Delsarte–Yudin and Cohn–Woo three-point bounds for 14 axes on ℝP³ with the frame potential (1 − r²)⁵

N = 14 undirected axes in ℝ⁴ act as classical particles. Two at an angle θ have the distance r = sin θ. (As unit quaternions they are orientations of a rigid body, and θ is half the rotation angle.) The energy E sums (1 − r²)⁵ over all 91 pairs, and E₀ is its minimum.

Bounds are rounded outwards (lower ones down, upper ones up). The percentages that pairs and triples leave or close come from the printed bounds, and shares of the slack are rounded so that they add up.

With t = cos²θ, a pair has f(t) = t⁵. The zonal polynomials of ℝP³ are P₁ = (4t − 1)/3, P₂ = (16t² − 12t + 1)/5, P₃ = (64t³ − 80t² + 24t − 1)/7, P₄ = (256t⁴ − 448t³ + 240t² − 40t + 1)/9, … By the addition theorem, each structure factor S_k = 1 + (1/7) Σ_pairs P_k(t) is a sum of squares. For h = Σ c_k P_k,
E = 98 c₀ − 7 h(1) + Σ_pairs (f − h) + 7 Σ_(k≥1) c_k S_k,
so E₀ ≥ 98 c₀ − 7 h(1) if h ≤ f and c₁, c₂, … ≥ 0.

Where should h touch f? The uniform moments are ⟨t^j⟩ = 1/4, 1/8, 5/64, … If S₁ to S_m vanished, a particle's 13 partners would have Σ t^j = 14⟨t^j⟩ − 1 = 5/2, 3/4, 3/32, … up to j = m. Rule m, the Gauss or Radau quadrature for these sums, puts w partners at each root t of a polynomial. As f's derivatives are nonnegative, its Hermite interpolant there is an h ≤ f. Each has c_k ≥ 0, and proves E₀ ≥ 7 Σ w f. The last column is the rule's own 1 + Σ w P_(m+1)(t), which no real configuration can make negative. All entries are calculated from the unrounded t and w.
m | polynomial | t (w) | f(t) | lower bound | S_(m+1)
1 | 26t − 5 | 5/26 (13) | 0.0002630 | 0.023 | −0.86
2 | t(10t − 3) | 0 (4.67), 3/10 (8.33) | 0, 0.002430 | 0.1417 | 1.2
At m = 3, 32t² + 6t − 3 has a root outside (0, 1). Rule 2 has S₄ = 2.1, S₅ = −0.33, S₆ = 1.6, S₇ = 1.2, S₈ = 0.74. Imposing S_k ≥ 0 up to k = 14 gives 0.1526.

For an explicit h of degree 2, round the nodes to 0, 0.3, 0.3 (doubled where h is tangent). Calculated unrounded and shown to 6 decimals, f's divided differences are
order 0: 0, 0.00243, 0.00243
order 1: 0.0081, 0.0405
order 2: 0.108
h = 0.0081t + 0.108t(t − 0.3)
= −0.0243t + 0.108t²
= 0.007425 + 0.042525 P₁ + 0.03375 P₂.
Here f − h = t(t − 0.3)² f⁽³⁾(ξ)/6 ≥ 0, h(1) = 0.0837 and E₀ ≥ 0.141.

Could real particles follow rule 2? Call its shells A, B. The polynomials ℓ_a = Σ ℓ_ak P_k that are 1 on shell a and 0 on the others are 0.1667 − 2.5 P₁, 0.8333 + 2.5 P₁. Sums of their products would be uniform averages, so a pair in shell c, at t, would carry 14 Σ ℓ_ak ℓ_bk P_k(t)/n_k − ℓ_a(1)δ_bc − ℓ_b(1)δ_ac triangles with the other sides a and b, where n_k = 1, 9 counts harmonics. The table uses the unrounded t and ℓ.
ab on c | Gram determinant (best signs) | count
AA on A | 1 | 1.815
AB on A | 0.7 | 1.852
BB on A | 0.4 | 6.481
AA on B | 0.7 | 1.037
AB on B | 0.4 | 3.63
BB on B | 0.429 | 3.704
The counts aren't all integers.

For three distinct particles x, y, z let u = x·y, v = x·z, p = y·z − uv and q = (1 − u²)(1 − v²). The zonal polynomials of the azimuths about x become Q₀ = 1, Q₁ = p, Q₂ = (3p² − q)/2, Q₃ = (5p³ − 3pq)/2, Q₄ = (35p⁴ − 30p²q + 3q²)/8, Q₅ = (63p⁵ − 70p³q + 15pq²)/8, … Averaged over triples, for i, j of the parity of k, M_k[i, j] = 12⟨u^i v^j Q_k⟩ + ⟨u^(i+j) (1 − u²)^k⟩ is positive semidefinite, by the same addition theorem, and the Gram determinant requires q ≥ p². A semidefinite program adds this up to total degree D, and interval arithmetic verifies its bound.
D | moments | nearest shells t (w) with w > 0.06, uncertified | lower bound | seconds
8 | 14 | 0.01 (5.1), 0.31 (7.9) | no gain | 0.2
12 | 33 | 0 (0.6), 0.01 (4.3), 0.15 (0.7), 0.31 (7.4) | 0.1637 | 0.2
16 | 63 | 0.01 (3.3), 0.07 (2.5), 0.32 (7.3) | 0.1720 | 1.0
20 | 107 | 0.002 (3.6), 0.1 (2.5), 0.32 (6.9) | 0.1751 | 5.8
24 | 168 | 0.005 (3.8), 0.11 (2.4), 0.33 (6.8) | 0.1756 | 25
At D = 16 the partners aren't all resolved into sharp shells. Each t is a group's mean, and the rms spread about the means is 0.02.

The best of 1000 numerical descents has, numerically, 4 kinds of site (4 + 4 + 4 + 2), with t from 0 to 0.382. Its verified energy gives 0.1756 ≤ E₀ ≤ 0.2060. Pairs alone leave 26% of the upper bound. Triples close 0% of that at D = 8, 20.8% at D = 12, 36.3% at D = 16, 42.1% at D = 20 and 43.1% at D = 24, leaving 15%.

At D = 16 the gain over pairs (uncertified) falls to 90% without q ≥ p², 28% without M₁, 7% without M₂, 36% without M₃, 89% without M₄ and 80% without M₅. It stays above 95% without M₀. These tests don't cover the other constraints. At D = 24, S₁ to S₆ are 0.00026, 0.011, 1.3, 1.7, 0.21, 1.1 in the relaxed optimum and 0.0032, 0.024, 1.3, 1.5, 0.54, 0.85 in the trial. On the trial, the certificate's slack comes from penalized triangles (47%), M₅ (11%), M₂ (11%), M₈ (8%), M₇ (7%), M₃ (6%) and smaller terms (10%).